Boundary terms in a cluster bound for the Hubbard model on the fluorite net at n = 1

Spin-½ electrons move on an infinite three-dimensional lattice with sites A, B and C in each cell. Each cell's bonds, with the far end's cell offset in brackets, are A–B, A–C, A–C(1,0,0), B–A(1,0,0), A–C(0,1,0), B–A(0,1,0), A–C(0,0,1), B–A(0,0,1). Coordination numbers are 8 for A, and 4 for B and C.

  H = −Σ_bonds t T_ij + Σ_sites (U/2) q_i²,

with T_ij = Σ_σ (c†_iσ c_jσ + h.c.) and q_i = n_i − 1. Here t = 1 and U = 4. There is n = 1 electron per site, and e is the ground-state energy per site.

Take the cluster A000 B000 A001 C001 A010, with sites numbered 1 to 5 in that order. Sites are named by position, so B100 is site B of cell (1,0,0). Which equalities between the means of equivalent operators raise its lower bound on e most, starting from equal weights?

Bounds are rounded outwards (lower ones down, upper ones up). Gaps and percentages come from the printed numbers.

Averaging a ground state over the lattice's symmetries keeps its energy and gives equivalent terms equal means. The equivalent sites are B ~ C. So if a cluster operator h has the same total coefficient, for each type of term, as one cell of H, then 3e = ⟨h⟩, which is at least the lowest level λ of h over all sectors of particle number and Sᶻ. Particle–hole symmetry makes a chemical potential unnecessary. A cluster's means refer to the lowest state of h, or to a mixture if there are several. The cluster has the bonds 12 14 23 25 34. Equal weights give
  h = −1.6(T_12 + T_14 + T_23 + T_25 + T_34) + (2/3)(q_1² + q_3² + q_5²) + 2(q_2² + q_4²),
and e ≥ −2.1718. The largest sector has 100 states. Some of the means that should agree are (uncertified)
  q_1² 0.302, q_5² 0.332;
  q_2² 0.370, q_4² 0.343;
  T_12 0.705, T_14 1.160, T_25 1.624.

Upper bounds come from trial states. Uncorrelated sites, filled at random so as to minimize just the on-site terms, have energy 0. A Hartree–Fock state (local spins up to 0.37, a net spin of 0.17 per site) gives e ≤ −0.9739. Separate rods holding 2/3 of the bonds, in matrix-product states of bond dimension 50, give e ≤ −0.7061. A gap is the distance from a lower bound to −0.9739, relative to the energy 0.9739 gained over the uncorrelated sites.

If operators F and G are equivalent in the lattice, a multiple of F − G may be added to h, and the best one forces ⟨F⟩ = ⟨G⟩. Below, operators are averaged over the permutations generated by (1 3). We write S_i for the spin at i, X_ij = Σ_σ (c†_iσ c_jσ + h.c.)(n_i,−σ − ½), Y_ij = Σ_σ (c†_iσ c_jσ + h.c.)(n_i,−σ − n_j,−σ)², S_ij = ½ c†_i σ c_j + h.c. (σ being the Pauli matrices) and R_kij = c†_k↑ c†_k↓ (c_i↓ c_j↑ + c_j↓ c_i↑) + h.c. For the five types of operator whose means disagree most, among simple ones on up to three orbitals, imposing just the most violated relation gives
  Y_25 − Y_12, with mean 0.997: e ≥ −2.0232;
  T_25 − T_12, with mean 0.919: e ≥ −2.0167;
  q_1² T_25 − q_1² T_23, with mean 0.336: e ≥ −2.0270;
  S_1·S_2 − S_2·S_5, with mean 0.307: e ≥ −2.0656;
  X_13 − X_51, with mean 0.200: e ≥ −2.1285.
Each step below makes such trials and keeps the best, reoptimizing all coefficients. An arrow is a translation, and ~ another symmetry.
step | F | G | their sites | ⟨F⟩, ⟨G⟩ before | both after | lower bound | its rise as a share of the starting gap
1 | T_25 | T_12 | B000 A010 ~ A000 B000 | 1.624, 0.705 | 1.027 | −2.0167 | 13%
2 | X_13 | X_15 | A000 A001 ~ A000 A010 | 0.218, 0.031 | 0.050 | −1.9751 | 3.5%
3 | q_1² | q_5² | A000 → A010 | 0.387, 0.151 | 0.324 | −1.9326 | 3.5%
4 | q_2² | q_4² | B000 ~ C001 | 0.366, 0.222 | 0.302 | −1.9017 | 2.6%
5 | X_15 | X_51 | A000 A010 ~ A010 A000 | 0.081, −0.033 | 0.016 | −1.8890 | 1.1%
6 | S_4·S_13 | S_2·S_15 | C001 A000 A001 ~ B000 A000 A010 | −0.061, −0.232 | −0.202 | −1.8748 | 1.2%
7 | S_1·S_4 | S_2·S_5 | A000 C001 ~ B000 A010 | −0.148, −0.244 | −0.200 | −1.8610 | 1.2%
8 | T_14 | T_12 | A000 C001 ~ A000 B000 | 1.001, 0.897 | 0.950 | −1.8534 | 0.6%
9 | R_513 | R_135 | A010 A000 A001 ~ A000 A001 A010 | 0.097, −0.007 | −0.007 | −1.8531 | 0.03%

At step 7 the largest mismatch, 0.116 between R_513 and R_135, would have gained 0.0001, against 0.0138 for the one kept. Steps 2, 5, 6, 7 and 9 bring in operators that h did not contain. Rounded to three decimals, the final certificate adds to h
  0.756(T_25 − T_12) + 0.998(X_13 − X_15) + 0.685(q_1² − q_5²) + 1.615(q_2² − q_4²) + 0.379(X_15 − X_51) + 0.86(S_4·S_13 − S_2·S_15) + 0.978(S_1·S_4 − S_2·S_5) + 0.411(T_14 − T_12) + 0.02(R_513 − R_135).
With 0, 1, 2, … electrons the lowest levels are about 6.00, −0.10, −4.62, −5.535, −5.559, −5.559, −5.559, −5.535, −4.62, −0.10, 6.00. The proved minimum gives e ≥ −5.5595/3 ≥ −1.8532. A separate certificate, not shown, has less rounded coefficients, and its own minimum over all particle numbers gives −1.8531.

Optimizing the weights of H's terms imposes 4 relations and gives −1.9640. Whole families, with P_ij = c†_i↑ c†_i↓ c_j↓ c_j↑ + h.c., add to that:
family | more relations | lower bound | share of that gap closed
+ X_ij | 3 | −1.8853 | 7.9%
+ q_k² T_ij | 4 | −1.8962 | 6.8%
+ P_ij | 3 | −1.9390 | 2.5%
+ q_i q_j | 3 | −1.9408 | 2.3%
+ q_k² S_i·S_j | 7 | −1.9482 | 1.6%
+ S_k·S_ij | 3 | −1.9489 | 1.5%
+ S_i·S_j | 3 | −1.9541 | 1.0%
+ q_i² q_j² | 3 | −1.9551 | 0.9%
+ R_kij | 3 | −1.9592 | 0.5%
+ Y_ij | 2 | −1.9595 | 0.5%
+ q_k T_ij | 3 | −1.9600 | 0.4%
+ the families on up to two orbitals together | 17 | −1.8717 | 9.3%
+ the families on up to three orbitals together | 37 | −1.8466 | 12%
The first eight families' largest mismatches at the optimized weights are X_13 0.213 against X_51 0.003; q_1² T_25 0.284 against q_1² T_34 0.162; P_15 −0.010 against P_13 −0.068; q_1 q_5 −0.010 against q_1 q_3 −0.068; q_1² S_2·S_3 −0.030 against q_1² S_2·S_5 −0.065; S_4·S_13 −0.027 against S_2·S_15 −0.224; S_1·S_2 −0.220 against S_2·S_5 −0.262; q_1² q_4² 0.141 against q_2² q_5² 0.117.
The last row took 0.8 s from a warm start, and the nine chosen relations reach 98% of its gain over their starting point.

The gap 0.8727 of the best bound splits among the terms of H by the difference of their uncertified means:
term | coefficient per site | mean in the bound | in the best trial state | part of the gap
q_i² on A | 2/3 | 0.38739 | 0.37788 | −0.0063
q_i² on B and C | 4/3 | 0.32256 | 0.22092 | −0.1355
T_ij | −8/3 | 0.95060 | 0.57018 | 1.0145

Result: −1.8466 ≤ e ≤ −0.9739, a gap of 90%. The lower bound comes from adding the families on up to three orbitals together, by a separate certificate that is not shown.